The saturation field of a Heisenberg magnet on an infinite chain with bonds up to third neighbours

Site i has spin sᵢ and spin vector Sᵢ (ħ = 1). H is the sum of h over all shifts of the site numbers. When −BΣᵢ Sᵢᶻ is added, the fully polarized state is a ground state exactly when B ≥ B*. Enclose B* for
  (a) h = 3S₁·S₂ + 2S₁·S₃ + S₁·S₄, with all spins 1/2
  (b) h = 2S₁·S₂ + S₁·S₃ + S₁·S₄, with all spins 1/2
  (c) h = 3S₁·S₂ + 2S₁·S₃ + 3S₁·S₄, with all spins 3/2
  (d) h = S₁·S₂ + S₁·S₃ + 2S₁·S₄, with all spins 1/2

Bounds are rounded outwards (lower ones down, upper ones up). Percentages come from the rounded numbers as printed.

(a) Put nᵢ = sᵢ − Sᵢᶻ ≥ 0 and let J be the couplings. Counted from the polarized state, the energy is Σ Jnᵢnⱼ + Σ (B − Σⱼ Jsⱼ)nᵢ plus the transverse exchange. With |A|² = A†A, that exchange is the cross part of W/2, where
  W = |S₁⁺ + S₂⁺ + S₃⁺ + S₄⁺|² + translates.
The rest of W is Σ κᵢSᵢ⁻Sᵢ⁺, and Sᵢ⁻Sᵢ⁺ = nᵢ(2sᵢ + 1 − nᵢ) ≤ 2sᵢnᵢ. Both W and Σ Jnᵢnⱼ are nonnegative and can be dropped. So no number of flips lowers the energy once B ≥ Σⱼ Jsⱼ + κᵢsᵢ at every site:
site | Σⱼ Jsⱼ | κᵢ | field
1 | 6 | 1 + 1 + 1 + 1 = 4 | 8
So B* ≤ 8.

One magnon, made by Σ uᵢSᵢ⁻, lowers the energy if B < Σ Jsᵢsⱼ(uᵢ − uⱼ)²/Σ sᵢuᵢ². With u = (1), changing sign from cell to cell,
  B* ≥ [2²]/[(1/2)·1²] = 8. The bounds meet, so B* = 8.

(b) Now
  W = (1/2)|S₁⁺ + S₂⁺|² + (1/2)|S₁⁺ + S₄⁺|² + (1/2)|S₁⁺ + S₂⁺ + S₃⁺ + S₄⁺|² + translates.
It is enough that B reach these fields:
site | Σⱼ Jsⱼ | κᵢ | field
1 | 4 | 1/2 + 1/2 + 1/2 + 1/2 + 1/2 + 1/2 + 1/2 + 1/2 = 4 | 6
So B* ≤ 6.

With u = (1), changing sign from cell to cell,
  B* ≥ [(3/4)·2²]/[(1/2)·1²] = 6. The bounds meet, so B* = 6.

(c) Now
  W = 2|S₁⁺ + S₄⁺|² + |S₁⁺ + S₂⁺ + S₃⁺ + S₄⁺|² + translates.
It is enough that B reach these fields:
site | Σⱼ Jsⱼ | κᵢ | field
1 | 24 | 2 + 2 + 1 + 1 + 1 + 1 = 8 | 36
So B* ≤ 36.

With u = (1), changing sign from cell to cell,
  B* ≥ [(27/2)·2²]/[(3/2)·1²] = 36. The bounds meet, so B* = 36.

(d) Now
  W = (1/11)|2S₁⁺ + S₂⁺ + S₃⁺ + 2S₄⁺|² + (1/11)|2S₁⁺ + S₂⁺ + 3S₄⁺|² + (4/33)|3S₁⁺ + S₂⁺ + 3S₄⁺|² + translates.
It is enough that B reach these fields:
site | Σⱼ Jsⱼ | κᵢ | field
1 | 4 | 4/11 + 1/11 + 1/11 + 4/11 + 4/11 + 1/11 + 9/11 + 12/11 + 4/33 + 12/11 = 148/33 | 206/33
So B* ≤ 206/33.

With u = (1), changing sign from cell to cell,
  B* ≥ [(3/4)·2²]/[(1/2)·1²] = 6.

Hence 6 ≤ B* ≤ 6.2425, a gap of 4.0% of the lower bound.